Choosing operators to bound an observable: 6 electrons in 5 orbitals of ethyl formate with the three bonds at C4 each 16° out of plane

Ethyl formate (C₃H₆O₂, SMILES CCOC=O, with its heavy atoms numbered from the left), with the three bonds at C4 each 16° out of plane. Bond lengths in Å: C4–O5 1.20; C4–H11 1.10. We keep 6 electrons in 5 localized RHF/6-31G orbitals, and freeze the other 34. Filled in the mean field: 1 = sp(O3), 2 = σ(C4–H11), 3 = π(C4–O5). Empty: 4 = π*(C4–O5), 5 = σ*(C4–H11).

Let a_p and b_p remove an up and a down electron from orbital p, and E_pq = a_p†a_q + b_p†b_q. Then H = Σ h_pq E_pq + ½ Σ (pq|rs) (E_pq E_rs − δ_qr E_ps) is defined by these rounded integrals, with h_pq = h_qp and (pq|rs) = (qp|rs) = (rs|pq). Any others are set to zero. That can drop small repulsion integrals, apart from their mean field, which we add to h. With that and the rounding, this H is only a model of the active space. Energies are in millihartree.
h11 = −2736, h22 = −2748, h33 = −2326, h44 = −2157, h55 = −1844, h12 = −52, h13 = −31, h14 = 20, h15 = 10, h23 = −48, h24 = −59, h25 = −214, h34 = −162, h35 = −5, h45 = 62
(11|11) = 892, (11|22) = 298, (11|33) = 244, (11|44) = 331, (11|55) = 291, (22|22) = 697, (22|33) = 360, (22|44) = 442, (22|55) = 638, (33|33) = 585, (33|44) = 516, (33|55) = 358, (44|44) = 548, (44|55) = 430, (55|55) = 634
(12|12) = 2, (13|13) = 2, (14|14) = 17, (15|15) = 2, (23|23) = 14, (24|24) = 34, (25|25) = 160, (34|34) = 156, (35|35) = 10, (45|45) = 22
(11|12) = 13, (11|13) = 2, (11|14) = −57, (11|15) = −21, (11|23) = 6, (11|24) = 13, (11|25) = 30, (11|34) = 48, (11|35) = 3, (11|45) = 9, (22|12) = −14, (22|13) = 6, (22|14) = 7, (22|15) = 3, (22|23) = 11, (22|24) = 22, (22|25) = 23, (22|34) = 92, (22|35) = −14, (22|45) = 6, (33|12) = −3, (33|13) = −7, (33|14) = 19, (33|15) = 3, (33|24) = 2, (33|25) = 70, (33|34) = −95, (33|35) = 13, (33|45) = 6, (44|12) = −4, (44|13) = 2, (44|14) = 13, (44|23) = −5, (44|25) = 104, (44|34) = 13, (44|35) = 7, (44|45) = 8, (55|12) = −12, (55|13) = 5, (55|14) = 7, (55|15) = 5, (55|23) = 11, (55|24) = 19, (55|25) = −7, (55|34) = 79, (55|35) = −11, (55|45) = 8
(12|24) = 2, (12|34) = −2, (12|35) = 2, (13|14) = 2, (13|23) = −2, (13|24) = −2, (13|25) = 4, (13|34) = 13, (14|15) = 2, (14|23) = −3, (14|24) = −5, (14|25) = 6, (14|45) = −3, (15|25) = −6, (23|24) = 21, (23|25) = −14, (23|34) = −6, (23|35) = 8, (23|45) = 14, (24|25) = −9, (24|34) = −7, (24|35) = 13, (24|45) = 23, (25|34) = 36, (25|35) = 5, (25|45) = 3, (34|35) = −7, (35|45) = 13

E₀ is the lowest energy of this finite-basis H for 6 electrons with total spin 0. ⟨H⟩ is linear in the moments γ_pq = ⟨E_pq⟩ and Γ(pq|rs) = ⟨E_pq E_rs⟩ − δ_qr γ_ps, the spin-free one- and two-electron reduced density matrices (RDMs). As H is real, we can take the state to be real, with γ_pq = γ_qp and Γ(pq|rs) = Γ(rs|pq) = Γ(qp|sr). Minimizing ⟨H⟩ over all values of the moments that meet a chosen set of necessary conditions is a semidefinite program, and gives a lower bound (the variational 2-RDM method, or bootstrap).

Our operators are the excitations E_pq, the triplet excitations M_pq = √6 b_p†a_q, the singlet pairs S_pq = b_q a_p + b_p a_q, the triplet pairs T_pq = √6 a_q a_p, the hole pairs S† and T†, and c_p = √2 a_p and c†. The square roots only clear fractions. Averaging a state over all directions of its spin leaves γ and Γ unchanged, so we always do so, for trial states too. Then γ and Γ determine the averages of our operators' products. Normal ordering gives
⟨M_pq†M_rs⟩ = 3δ_pr γ_qs − Γ(qp|rs) − 2Γ(qs|rp)
⟨S_pq†S_rs⟩ = Γ(pr|qs) + Γ(ps|qr)
For holes, add 2δ_pq w_rs + 2δ_rs w_pq − δ_ps w_rq − δ_rq w_ps to each Γ(pq|rs), where w = δ − γ.

The N-representability conditions that we impose are:
- Sum rules, two for the number of electrons and one for the total spin: Σ γ_pp = 6, Σ_r Γ(pq|rr) = 5γ_pq and Σ_r Γ(pr|rq) = −γ_pq.
- Box bounds: 0 ≤ γ_pp ≤ 2, 0 ≤ Γ(pp|qq) ≤ 4, and any other γ is within ±1 and Γ within ±2.
- ⟨A†A⟩ ≥ 0 for each single operator A above.
- The square O†O has ⟨O†O⟩ ≥ 0 for every real combination O of the operators in a chosen basis, so that their moment matrix ⟨A†B⟩ is positive semidefinite. It has a block for each type of operator, and the constant 1 counts as type E. Complete blocks give the P (S, T), Q (S†, T†) and G (E, M) conditions.

This H is small enough to diagonalize, so we do that first. To make a trial state, we take the main kets of the exact lowest state, and optimize and round their amplitudes. This trial state, which we don't normalize, gives an upper bound. In its kets, pq creates the singlet pair a_p†b_q† + a_q†b_p†, and pp creates a_p†b_p†.
ψ = 200|11 22 33⟩ − 36|11 22 44⟩ − 19|11 33 55⟩ + 7|11 22 34⟩ + 4|11 22 45⟩ − 4|11 23 44⟩ + 4|11 23 45⟩ − 4|11 33 44⟩ + 3|11 33 45⟩ + 3|11 44 55⟩ − 2|22 33 44⟩ − |11 25 33⟩ − |11 25 34⟩ + |11 25 44⟩ − |11 34 55⟩ − |12 33 55⟩
Its energy is U ≈ −9921.267, and its correlation energy, counted from its first ket, is 47. The orbitals hold 2.00, 1.98, 1.93, 0.07 and 0.02 electrons. By the gap we mean U minus the lower bound, and by a gain or loss a rise or fall of the lower bound. We also solve with complete blocks beforehand, and use that bound and E₀ to judge our progress and decide when to stop.

We want to bound X = 0.5Γ(55|55) in the lowest state with this number and spin. It is the probability that orbital 5 holds two electrons, and is 0.0089 in ψ. That lowest state has ⟨H⟩ ≤ U, so we add that to the conditions, and find the least and the greatest X that they allow. We start from 61 operators, and drop 17 that add little to the energy's bound. That gives this basis:
Block E: all but E11 and E51
Block S: all but S13, S14 and S15
Block T†: all but T12† and T45†

We first find the interval that complete blocks allow, so that we can stop if ours gets nearly as narrow. At each step we look for single operators or groups of up to three that would rule out the solution at either end, and shortlist them by cheap estimates that use ψ. We try each candidate by solving for both ends again, and keep the one that narrows the interval most per operator. Those that we show or work through are picked afterwards: the winner, the best for each end and for the energy, and a sample that favours the better ones. We give each with the lowest eigenvalue that its block would have at each end's solution, and with what it would gain for the energy's own lower bound. The ends are rounded outwards, and their rises and falls follow from the rounded ends. Choices are made before rounding, and ties or very near ties are broken arbitrarily. Gains, losses and computed bounds follow from the rounded gaps, so a very small gain or loss shows as zero. Moments, matrix entries, weights and other diagnostics are each rounded from unrounded values, so they can disagree in the last digits, or show as zero when small. Numbers are computed in floating point unless they are called proved. Proved bounds are also rounded outwards, and the proof rounds U up. By the minimizer we mean the optimal moments, taken near their analytic centre if they aren't unique.

Step 1. Now 0.0019 ≤ X ≤ 0.0362, and the gap is 8.93. We try 13 candidates, and show 8.
The solution with the greatest X has Γ(25|25) = −0.363 (−0.19 in ψ; coefficient 160 in ⟨H⟩, counting every term with this moment), Γ(22|55) = 0.035 (0.004 in ψ), γ22 = 1.93, γ55 = 0.072 and Γ(25|52) = 0.005. For O = M25 − 0.2 M52,
⟨O†O⟩ = [3γ55 − 2Γ(22|55) − Γ(25|52)] + 0.04[3γ22 − 2Γ(22|55) − Γ(25|52)] + 1.2Γ(25|25) = 0.141 + 0.229 − 0.436 = −0.066, against 0.070 in ψ.
add | eigenvalue at the least X | at the greatest | rise of the least X | fall of the greatest | gain for the energy
M25, M43, M52 | −0.0062 | −0.079 | 0.0002 | 0.0040 | 2.20
M25, M52 | −0.0026 | −0.064 | 0.0001 | 0.0026 | 1.60
S13 | −0.00045 | −0.00049 | 0.0000 | 0.0000 | 0.01
S15 | −0.0021 | −0.0023 | 0.0000 | 0.0000 | 0.01
S22†, S33†, S44† | −0.060 | −0.094 | 0.0003 | 0.0024 | 1.07
S22†, S55† | −0.0078 | −0.072 | 0.0002 | 0.0031 | 1.73
S33†, S44† | −0.014 | −0.061 | 0.0001 | 0.0021 | 0.70
T45† | −0.00053 | −0.00075 | 0.0000 | 0.0000 | 0.01
We keep S22† and S55†.

Step 2. Now 0.0021 ≤ X ≤ 0.0331, and the gap is 7.20. We try 25 candidates, and show 8.
The solution with the greatest X has γ22 = 1.934 (1.98 in ψ), Γ(22|44) = 0.086 (0.13 in ψ), Γ(44|44) = 0.086 (0.065 in ψ), γ44 = 0.086, Γ(22|22) = 1.926 and Γ(24|42) = −0.066. For O = M44 − 0.8 M22,
⟨O†O⟩ = [3γ44 − 3Γ(44|44)] + 0.64[3γ22 − 3Γ(22|22)] + 1.6[Γ(22|44) + 2Γ(24|42)] = 0.000 + 0.015 − 0.074 = −0.059, against 0.020 in ψ.
add | at the least | at the greatest | rise | fall | energy
M22, M44 | 0.017 | −0.036 | 0.0000 | 0.0019 | 0.13
M34, M43 | 0.0059 | −0.051 | 0.0000 | 0.0018 | 0.14
S13 | −0.00041 | −0.00031 | 0.0000 | 0.0000 | 0.01
S11† | −0.0050 | −0.0061 | 0.0000 | 0.0000 | 0.01
S33† | −0.000094 | −0.0035 | 0.0000 | 0.0000 | 0.01
S33†, S44† | −0.044 | −0.059 | 0.0003 | 0.0026 | 0.77
S44† | −0.011 | −0.0064 | 0.0002 | 0.0004 | 0.51
S45† | −0.0024 | −0.0060 | 0.0000 | 0.0004 | 0.18
We keep S33† and S44†.

Step 3. Now 0.0024 ≤ X ≤ 0.0305, and the gap is 6.43. We try 24 candidates, and show 7.
The solution with the greatest X has Γ(33|33) = 1.906 (1.926 in ψ) and Γ(33|34) = 0.080 (0.068 in ψ; coefficient −190 in ⟨H⟩). For A = S33†, B = S34† and C = S44†,
⟨A†A⟩ = 4 − 4γ33 + 2Γ(33|33) = 0.149
⟨A†B⟩ = −2γ34 + 2Γ(33|34) = 0.059, ⟨B†B⟩ = 2 − γ33 − γ44 + Γ(33|44) + Γ(34|43) = 0.027
⟨A†C⟩ = 2Γ(34|34) = −0.755, ⟨B†C⟩ = −2γ34 + 2Γ(34|44) = −0.14, ⟨C†C⟩ = 4 − 4γ44 + 2Γ(44|44) = 3.83
So O = A − 0.7B + 0.2C has ⟨O†O⟩ = −0.030, against 0.012 in ψ.
add | at the least | at the greatest | rise | fall | energy
M22, M44 | 0.010 | −0.032 | 0.0000 | 0.0010 | 0.16
M25, M43, M52 | −0.0038 | −0.042 | 0.0001 | 0.0023 | 1.07
S14 | −0.0031 | −0.0010 | 0.0000 | 0.0001 | 0.01
S15 | −0.0011 | −0.00035 | 0.0000 | 0.0000 | 0.00
S12† | −0.0017 | −0.011 | 0.0000 | 0.0001 | 0.02
S34† | −0.013 | −0.022 | 0.0002 | 0.0016 | 0.55
S35† | −0.00016 | −0.0071 | 0.0000 | 0.0003 | 0.02
We keep S34†, which puts a singlet pair into π(C4–O5) and π*(C4–O5).

Step 4. Now 0.0026 ≤ X ≤ 0.0289, and the gap is 5.88. We try 24 candidates, and show 10.
The solution with the greatest X has Γ(14|14) = −0.06 (−0.02 in ψ; coefficient 17 in ⟨H⟩) and Γ(34|34) = −0.372 (−0.346 in ψ; coefficient 156 in ⟨H⟩). For A = S11†, B = S33† and C = S44†,
⟨A†A⟩ = 4 − 4γ11 + 2Γ(11|11) = 0
⟨A†B⟩ = 2Γ(13|13) = −0.001, ⟨B†B⟩ = 4 − 4γ33 + 2Γ(33|33) = 0.148
⟨A†C⟩ = 2Γ(14|14) = −0.13, ⟨B†C⟩ = 2Γ(34|34) = −0.74, ⟨C†C⟩ = 4 − 4γ44 + 2Γ(44|44) = 3.84
So O = A + 0.8B + 0.2C has ⟨O†O⟩ = −0.042, against 0.010 in ψ.
add | at the least | at the greatest | rise | fall | energy
M14, M33, M34 | −0.011 | −0.0089 | 0.0000 | 0.0000 | 0.04
M25, M43, M52 | −0.0034 | −0.037 | 0.0000 | 0.0020 | 1.15
M34, M43, M52 | 0.0031 | −0.034 | 0.0000 | 0.0018 | 0.50
M54, M55 | 0.0053 | −0.012 | 0.0000 | 0.0010 | 0.01
S15 | −0.00056 | −0.00021 | 0.0000 | 0.0000 | 0.00
S11† | −0.0093 | −0.026 | 0.0001 | 0.0006 | 0.27
S35† | −0.0015 | −0.0086 | 0.0000 | 0.0006 | 0.19
S45† | −0.0045 | −0.0053 | 0.0001 | 0.0004 | 0.20
T12† | −0.00092 | −0.0014 | 0.0000 | 0.0000 | 0.01
T45† | −0.00049 | −0.0013 | 0.0000 | 0.0001 | 0.04
We keep S11†, which puts a singlet pair into sp(O3).

Step 5. Now 0.0027 ≤ X ≤ 0.0283, and the gap is 5.61. We try 23 candidates, and show 9.
The solution with the greatest X has Γ(25|25) = −0.32 (−0.19 in ψ; coefficient 160 in ⟨H⟩) and Γ(24|35) = −0.18 (−0.03 in ψ; coefficient 26 in ⟨H⟩). For A = M25, B = M52 and C = M43,
⟨A†A⟩ = 3γ55 − 2Γ(22|55) − Γ(25|52) = 0.148
⟨A†B⟩ = −3Γ(25|25) = 0.95, ⟨B†B⟩ = 3γ22 − 2Γ(22|55) − Γ(25|52) = 5.81
⟨A†C⟩ = −2Γ(24|35) − Γ(25|34) = 0.42, ⟨B†C⟩ = −2Γ(23|45) − Γ(25|43) = 0.03, ⟨C†C⟩ = 3γ33 − 2Γ(33|44) − Γ(34|43) = 5.73
So O = A − 0.16B − 0.1C has ⟨O†O⟩ = −0.033, against 0.065 in ψ.
add | at the least | at the greatest | rise | fall | energy
M14, M34, M44 | −0.010 | −0.010 | 0.0000 | 0.0001 | 0.04
M25, M43, M52 | −0.0035 | −0.036 | 0.0001 | 0.0021 | 1.20
M34, M43, M52 | 0.0012 | −0.037 | 0.0000 | 0.0021 | 0.63
M54, M55 | 0.0052 | −0.012 | 0.0000 | 0.0010 | 0.00
S13 | −0.00029 | −0.00019 | 0.0000 | 0.0000 | 0.01
S13† | −0.012 | −0.010 | 0.0000 | 0.0001 | 0.06
S35† | −0.0014 | −0.0091 | 0.0000 | 0.0007 | 0.18
S45† | −0.0048 | −0.0056 | 0.0001 | 0.0005 | 0.22
T45† | −0.00039 | −0.0013 | 0.0000 | 0.0001 | 0.04
We keep M25, M43 and M52.

Step 6. Now 0.0028 ≤ X ≤ 0.0262, and the gap is 4.41. We try 22 candidates, and show 8.
The solution with the greatest X has Γ(24|35) = −0.10 (−0.03 in ψ; coefficient 26 in ⟨H⟩) and Γ(25|25) = −0.28 (−0.19 in ψ; coefficient 160 in ⟨H⟩). For A = M34, B = M25, C = M43 and D = M52,
⟨A†A⟩ = 3γ44 − 2Γ(33|44) − Γ(34|43) = 0.210
⟨A†B⟩ = −2Γ(23|45) − Γ(25|43) = 0.049, ⟨B†B⟩ = 3γ55 − 2Γ(22|55) − Γ(25|52) = 0.140
⟨A†C⟩ = −3Γ(34|34) = 1.10, ⟨B†C⟩ = −2Γ(24|35) − Γ(25|34) = 0.29, ⟨C†C⟩ = 3γ33 − 2Γ(33|44) − Γ(34|43) = 5.73
⟨A†D⟩ = −2Γ(24|35) − Γ(25|34) = 0.29, ⟨B†D⟩ = −3Γ(25|25) = 0.85, ⟨C†D⟩ = −2Γ(23|45) − Γ(25|43) = 0.05, ⟨D†D⟩ = 3γ22 − 2Γ(22|55) − Γ(25|52) = 5.83
So O = A + 0.9B − 0.2C − 0.2D has ⟨O†O⟩ = −0.088, against 0.065 in ψ.
add | at the least | at the greatest | rise | fall | energy
M14, M33 | −0.0061 | −0.0092 | 0.0000 | 0.0001 | 0.03
M14, M44 | −0.0076 | −0.012 | 0.0000 | 0.0001 | 0.06
M15 | −0.0013 | −0.030 | 0.0000 | 0.0002 | 0.11
M34 | −0.021 | −0.053 | 0.0002 | 0.0010 | 0.37
M51 | −0.000082 | −0.0091 | 0.0000 | 0.0007 | 0.26
M55 | −0.000016 | −0.0081 | 0.0000 | 0.0004 | 0.04
S14 | −0.0012 | −0.0015 | 0.0000 | 0.0001 | 0.03
T45† | −0.00034 | −0.0013 | 0.0000 | 0.0001 | 0.04
We keep M34, which moves an electron from π*(C4–O5) to π(C4–O5) and flips its spin.

Step 7. Now 0.0030 ≤ X ≤ 0.0252, and the gap is 4.04. We try 26 candidates, and show 6.
The solution with the greatest X has Γ(11|22) = 3.90 (3.96 in ψ) and Γ(25|25) = −0.29 (−0.19 in ψ; coefficient 160 in ⟨H⟩). For A = S12†, B = S22† and C = S55†,
⟨A†A⟩ = 2 − γ11 − γ22 + Γ(11|22) + Γ(12|21) = 0.000
⟨A†B⟩ = −2γ12 + 2Γ(12|22) = −0.005, ⟨B†B⟩ = 4 − 4γ22 + 2Γ(22|22) = 0.091
⟨A†C⟩ = 2Γ(15|25) = 0.123, ⟨B†C⟩ = 2Γ(25|25) = −0.57, ⟨C†C⟩ = 4 − 4γ55 + 2Γ(55|55) = 3.90
So O = A − 0.7B − 0.13C has ⟨O†O⟩ = −0.018, against 0.015 in ψ.
add | at the least | at the greatest | rise | fall | energy
M14, M33 | −0.018 | −0.018 | 0.0000 | 0.0002 | 0.08
M24 | −0.014 | −0.0079 | 0.0000 | 0.0001 | 0.08
M51 | −0.000068 | −0.0057 | 0.0000 | 0.0003 | 0.16
S12† | −0.0038 | −0.018 | 0.0000 | 0.0002 | 0.12
S24† | −0.0035 | −0.0037 | 0.0000 | 0.0002 | 0.05
S45† | −0.010 | −0.011 | 0.0003 | 0.0010 | 0.45
We keep S45†, which puts a singlet pair into π*(C4–O5) and σ*(C4–H11).

Step 8. Now 0.0033 ≤ X ≤ 0.0242, and the gap is 3.59. We try 29 candidates, and show 6.
The solution with the greatest X has Γ(55|55) = 0.048 (0.018 in ψ) and Γ(35|53) = −0.037 (−0.019 in ψ; coefficient 10 in ⟨H⟩). For A = M55 and B = M33,
⟨A†A⟩ = 3γ55 − 3Γ(55|55) = 0
⟨A†B⟩ = −Γ(33|55) − 2Γ(35|53) = 0.015, ⟨B†B⟩ = 3γ33 − 3Γ(33|33) = 0.018
So O = A − 0.6B has ⟨O†O⟩ = −0.012, against 0.014 in ψ.
add | at the least | at the greatest | rise | fall | energy
E51 | −0.000057 | −0.0019 | 0.0000 | 0.0005 | 0.21
M33, M35, M55 | −0.0071 | −0.029 | 0.0002 | 0.0016 | 0.28
M33, M55 | −0.0037 | −0.019 | 0.0001 | 0.0011 | 0.07
M35 | −0.0034 | −0.0083 | 0.0002 | 0.0004 | 0.17
M42 | −0.0019 | −0.0043 | 0.0001 | 0.0002 | 0.10
S24† | −0.0014 | −0.0040 | 0.0001 | 0.0002 | 0.04
We keep M33, M35 and M55.

Step 9. Now 0.0035 ≤ X ≤ 0.0226, and the gap is 3.31. We try 24 candidates, and show 11.
The solution with the greatest X has Γ(55|55) = 0.045 (0.018 in ψ). For A = M55 and B = M54,
⟨A†A⟩ = 3γ55 − 3Γ(55|55) = 0.002
⟨A†B⟩ = 3γ45 − 3Γ(45|55) = −0.045, ⟨B†B⟩ = 3γ44 − 2Γ(44|55) − Γ(45|54) = 0.20
So O = A + 0.2B has ⟨O†O⟩ = −0.0080, against 0.0069 in ψ.
add | at the least | at the greatest | rise | fall | energy
E51 | −0.000065 | −0.0016 | 0.0000 | 0.0005 | 0.20
M12 | −0.000037 | −0.0060 | 0.0000 | 0.0001 | 0.04
M14 | −0.017 | −0.017 | 0.0000 | 0.0002 | 0.07
M22 | −0.0030 | −0.0090 | 0.0000 | 0.0006 | 0.13
M44 | −0.0023 | −0.0079 | 0.0000 | 0.0004 | 0.05
M54 | −0.00014 | −0.010 | 0.0000 | 0.0009 | 0.04
S12† | −0.0065 | −0.016 | 0.0000 | 0.0003 | 0.16
S23† | −0.0066 | −0.0022 | 0.0000 | 0.0000 | 0.04
S24† | −0.0021 | −0.0025 | 0.0000 | 0.0001 | 0.03
T23, T25, T34 | −0.00092 | −0.00092 | 0.0000 | 0.0000 | 0.00
T45† | −0.0019 | −0.0038 | 0.0001 | 0.0003 | 0.08
We keep M54, which moves an electron from π*(C4–O5) to σ*(C4–H11) and flips its spin.

We have added 15 operators. We stop here to keep the program small. A greedy search for the energy's bound, in which we allow larger groups, would have added E51, M25, M34, M35, M43, M52, S11†, S22†, S23†, S33†, S34†, S35†, S44†, S45† and S55† instead.
basis | least X | greatest X | energy's gap
chosen for X | 0.0035 | 0.0217 | 3.27
chosen for the energy | 0.0035 | 0.0227 | 3.09
complete | 0.0041 | 0.0184 | 2.067

For a proof, we bound H + fX from below with our basis, where 1/|f| is about the multiplier of the energy condition at each end. The certificates, rounded to rational numbers and verified in exact arithmetic, prove that in every state with this number and spin:
⟨H⟩ + 1200X ≥ −9917.02, so ⟨H⟩ ≤ −9921.26 gives X ≥ 0.0035.
⟨H⟩ − 520X ≥ −9932.54, so ⟨H⟩ ≤ −9921.26 gives X ≤ 0.0217.
So we have proved 0.0035 ≤ X ≤ 0.0217 in the lowest state of this H with this number and spin. The exact state from our earlier diagonalization has X ≈ 0.0088.